9 repelling beads joined by 10 springs

Classical beads a to i move in three dimensions. Each of the springs ab, bc, bd, cd, ce, ef, fg, fh, gh, gi has the energy r²/2, and each of the 36 pairs of beads adds 1/r, r being their distance. Springs can cross. Enclose the lowest energy E₀.

Bounds are rounded outwards (lower ones down, upper ones up), the best c down, and energies in other dimensions up. Gaps come from the printed bounds.

For any w > 0, 1/r ≥ m(w) − wr²/2 with m = (3/2)w^(1/3), and equality at w = 1/r³. Giving each pair a weight w leaves Σ m(w) plus a quadratic form in the positions, with the matrix Ω = L − L(w), where L is the springs' graph Laplacian and L(w) that of the weights. So Ω ⪰ 0 proves E₀ ≥ Σ m(w).

Equal weights. The degrees are 1, 3, 3, 2, 2, 3, 3, 2, 1, and det(λ − L) = λ(λ⁴ − 9λ³ + 25λ² − 21λ + 3)(λ⁴ − 11λ³ + 41λ² − 59λ + 27). Its lowest nonzero root, 0.1783, must cover the eigenvalue 9w of L(w), so w = 0.01981 (rounded down) and E₀ ≥ 14.61.

Paths. There are 10, 9, 6, 6, 4, 1 pairs at graph distances D = 1, 2, 3, 4, 5, 6. Try w = c/D³. By Cauchy–Schwarz a pair's r² is at most D times the sum of r² along a shortest path, so it loads each spring there by c/D², shared equally among such paths. The loads, divided by c, are
ce ef: 1 + 3/4 + 5/9 + 6/16 + 4/25 + 1/36 = 2.8683
bc fg: 1 + 2/4 + 2/9 + 3/16 + 3/25 + 1/36 = 2.0575
ab gi: 1 + 2/4 + 1/9 + 1/16 + 2/25 + 1/36 = 1.7814
cd fh: 1 + 1/4 + 1/9 + 2/16 + 1/25 = 1.5261
bd gh: 1 + 1/4 = 1.25
Loads up to 1 keep Ω ⪰ 0, so c ≈ 0.3486. The unrounded c gives m ≈ 1.0557, 0.5279, 0.3519, 0.2639, 0.2111, 0.1760 and E₀ ≥ 20.02. Testing Ω directly allows c = 0.4242, for 21.37.

Free weights. E is convex in the Gram matrix of the beads, so its minimum in 8 dimensions is easy to find, and its unrounded distances give the best w, here rounded down.
pairs | D | r | w | m
ab gi | 1 | 1.210 | 0.563 | 1.2386
bc fg | 1 | 1.312 | 0.442 | 1.1426
bd gh | 1 | 1.032 | 0.908 | 1.4525
cd fh | 1 | 1.091 | 0.769 | 1.3743
ce ef | 1 | 1.485 | 0.305 | 1.0097
ac fi | 2 | 2.504 | 0.0636 | 0.5987
ad hi | 2 | 2.107 | 0.106 | 0.7099
be eg | 2 | 2.770 | 0.047 | 0.5413
cf | 2 | 2.970 | 0.0381 | 0.5047
de eh | 2 | 2.467 | 0.0666 | 0.6080
ae ei | 3 | 3.918 | 0.0166 | 0.3826
bf cg | 3 | 4.247 | 0.013 | 0.3527
ch df | 3 | 3.922 | 0.0165 | 0.3819
af ci | 4 | 5.371 | 0.00645 | 0.2792
bg | 4 | 5.534 | 0.00589 | 0.2709
bh dg | 4 | 5.155 | 0.00729 | 0.2908
dh | 4 | 4.908 | 0.00845 | 0.3055
ag bi | 5 | 6.664 | 0.00337 | 0.2249
ah di | 5 | 6.228 | 0.00413 | 0.2407
ai | 6 | 7.804 | 0.0021 | 0.1921
Ω has the diagonal 0.235, 1.01, 1.346, 0.114, 1.13, 1.346, 1.01, 0.114, 0.235, and exact elimination finds only the positive pivots 0.235, 0.197, 0.348, 0.008, 0.255, 0.129, 0.05, 0.002. So E₀ ≥ 22.930. Weights of 14 digits (<0.01 s) give 22.944496, and with the best of 150 descents in 3D,
22.944496 ≤ E₀ ≤ 22.944497.

Relative to the upper bound, the gap is 36% with equal weights, 13% with paths, 6.9% with the best c and under 0.0001% with free weights. The relaxed optimum spans 3 dimensions (numerically), with Σx² = 60.4, 1.81, 0.385 along its principal axes. The best energies found in 1D (24.5594) and in 2D (22.9446) obey the same bound.